Ground-state phase diagram of the hard-core lattice gas on the breathing kagome lattice

The infinite breathing kagome lattice has sites (0,0), (2,0), (0,2), repeated with periods (5,0) and (0,5), with metric R² = x² + xy + y². Each site has an occupation n = 0 or 1, and H = Σ V nᵢnⱼ − Σ μ nᵢ, counting each pair once, with couplings labelled by symmetry class. No two particles may form a pair of class 1, 2 or 3.

class | R² | example | pairs per site
1 | 4 | (0,0) to (2,0) | 1
2 | 9 | (−3,0) to (0,0) | 1
3 | 19 | (−3,0) to (0,2) | 2
4 | 25 | (0,0) to (5,0) | 2
4′ | 25 | (0,2) to (5,2) | 1

Bound the ground-state energy per site, E₀, for all real V₄, V₄′ and μ.

With spatial averages θ = ⟨n⟩ and P = ⟨nᵢnⱼ⟩, the energy per site is E = −μθ + 2V₄P₄ + V₄′P₄′. An inequality that holds in every state of a small cluster can be averaged over all the cluster's symmetry images. That makes it a linear constraint on these moments in any configuration, periodic or not. Below, a, b, c, … are the values on a cluster's sites, in order, and brackets give the classes of their pairs.

On the pair a (0,2), b (5,2) [in class 4′], L₁ = ⟨a(1−b)⟩ = θ − P₄′ ≥ 0.
On the equilateral triangle a (0,0), b (5,0), c (0,5) [ab, ac in class 4; bc in 4′], the integer N = b+c−a has ⟨N⟩ = θ and ⟨N²⟩ = 3θ − 4P₄ + 2P₄′, so N(N−1) ≥ 0 gives L₂ = θ − 2P₄ + P₄′ ≥ 0.
On a (2,0), b (5,0), c (0,2), d (5,2), e (0,5), f (2,5) [ab, ac, ad, ae, bc, bd, bf, ce, cf, de, df, ef excluded; af, be, cd in 4′], N = a+b+c+d+e+f has ⟨N⟩ = 6θ and ⟨N²⟩ = 6θ + 6P₄′, so (N−1)(N−2) ≥ 0 gives L₃ = 1 − 6θ + 3P₄′ ≥ 0.
On a (5,−3), b (0,0), c (2,0), d (5,0), e (0,2), f (5,2), g (0,5), k (2,5), add these lines, whose means follow the arrows:
  k − (a + b + c + d + e + f + g) → −6θ
  ae + af + bd + bg → 4P₄
  dg + ef − ck → P₄′
  bf − bk → 0, in a further class 5, with R² = 39
  ag − ak → 0, in a further class 6, with R² = 49
Over 22 allowed states the least sum is −1, so L₄ = 1 − 6θ + 4P₄ + P₄′ ≥ 0.
On a (0,−5), b (2,−5), c (0,−3), d (5,−3), e (−5,0), f (−3,0), g (0,0), k (2,0), l (5,0), m (−5,2), o (0,2), p (−3,5), r (0,5), add:
  b + m − (a + e + l + r) − 3(c + f + k + o) − 4g → −18θ
  2(co + fk) + ag + bf + cm + do + eg + gl + gr + kp → 12P₄
  −(cd + fp) − 2(bk + mo) → −6P₄′
  ak + am + be + eo − (ad + bo + ep + km) → 0, in class 5
  cl + dr + fr + lp − 2(bl + mr) → 0, in class 6
Over 148 allowed states the least sum is −4, so L₅ = 2 − 9θ + 6P₄ − 3P₄′ ≥ 0.

These, with the obvious P₄ ≥ 0 and P₄′ ≥ 0, enclose a polytope with 7 vertices. As E is linear, its least value at a vertex bounds E₀ from below.

vertex | k with Lₖ = 0 | θ | P₄ | P₄′ | E
I | 1, 2, 3, 5 | 1/3 | 1/3 | 1/3 | (2V₄ + V₄′ − μ)/3
II | 1, 2 | 0 | 0 | 0 | 0
III | 2, 3 | 1/6 | 1/12 | 0 | (V₄ − μ)/6
IV | 1, 5 | 1/6 | 0 | 1/6 | (V₄′ − μ)/6
V | 3, 4, 5 | 2/9 | 1/18 | 1/9 | (V₄ + V₄′ − 2μ)/9
VI | 3, 4 | 1/6 | 0 | 0 | −μ/6
VII | 4, 5 | 5/27 | 0 | 1/9 | (3V₄′ − 5μ)/27

Periodic structures realize these:
I: particles only where x + y ≡ 0 mod 5 (3-site cell).
II: the empty lattice.
III: particles only where 2x + y ≡ 4 mod 10 (6-site cell).
IV: particles only where y ≡ 2 mod 10 (6-site cell).
V: particles only where 3x + y ≡ 1, 2 mod 15 (9-site cell).
VI: particles only where x − y ≡ 2, 13 mod 20 (12-site cell).
VII: particles only at (5,−5), (−5,−3), (0,0), (−5,5), (2,5), with periods (15,0), (0,15) (27-site cell).

As all 7 are realized, the bound is always exact. A realized vertex is a ground state wherever no adjacent vertex (in brackets) is lower:
I: μ ≥ 2V₄ + V₄′ (II), μ ≥ 3V₄ + 2V₄′ (III), μ ≥ 4V₄ + V₄′ (IV), μ ≥ 5V₄ + 2V₄′ (V).
II: 2V₄ + V₄′ ≥ μ (I), V₄ ≥ μ (III), V₄′ ≥ μ (IV), μ ≤ 0 (VI).
III: 3V₄ + 2V₄′ ≥ μ (I), μ ≥ V₄ (II), V₄ ≤ 0 (VI).
IV: 4V₄ + V₄′ ≥ μ (I), μ ≥ V₄′ (II), 3V₄′ + μ ≤ 0 (VII).
V: 5V₄ + 2V₄′ ≥ μ (I), μ ≥ 2V₄ + 2V₄′ (VI), μ ≥ 3V₄ (VII).
VI: μ ≥ 0 (II), V₄ ≥ 0 (III), 2V₄ + 2V₄′ ≥ μ (V), 6V₄′ ≥ μ (VII).
VII: 3V₄′ + μ ≥ 0 (IV), 3V₄ ≥ μ (V), μ ≥ 6V₄′ (VI).

The last table starts from the box in which each moment has its own range, and admits the Lₖ by cluster size. It counts the region's vertices and those that a structure realizes. The searches whose results were kept took 0.08 s, with candidate clusters and inequalities already listed.

inequalities | vertices | realized | relative volume
none | 8 | 1 | 385
up to 2 sites | 6 | 1 | 192
up to 3 sites | 5 | 1 | 96.1
up to 6 sites | 5 | 4 | 1.48
up to 8 sites | 6 | 4 | 1.25
up to 13 sites | 7 | 7 | 1.00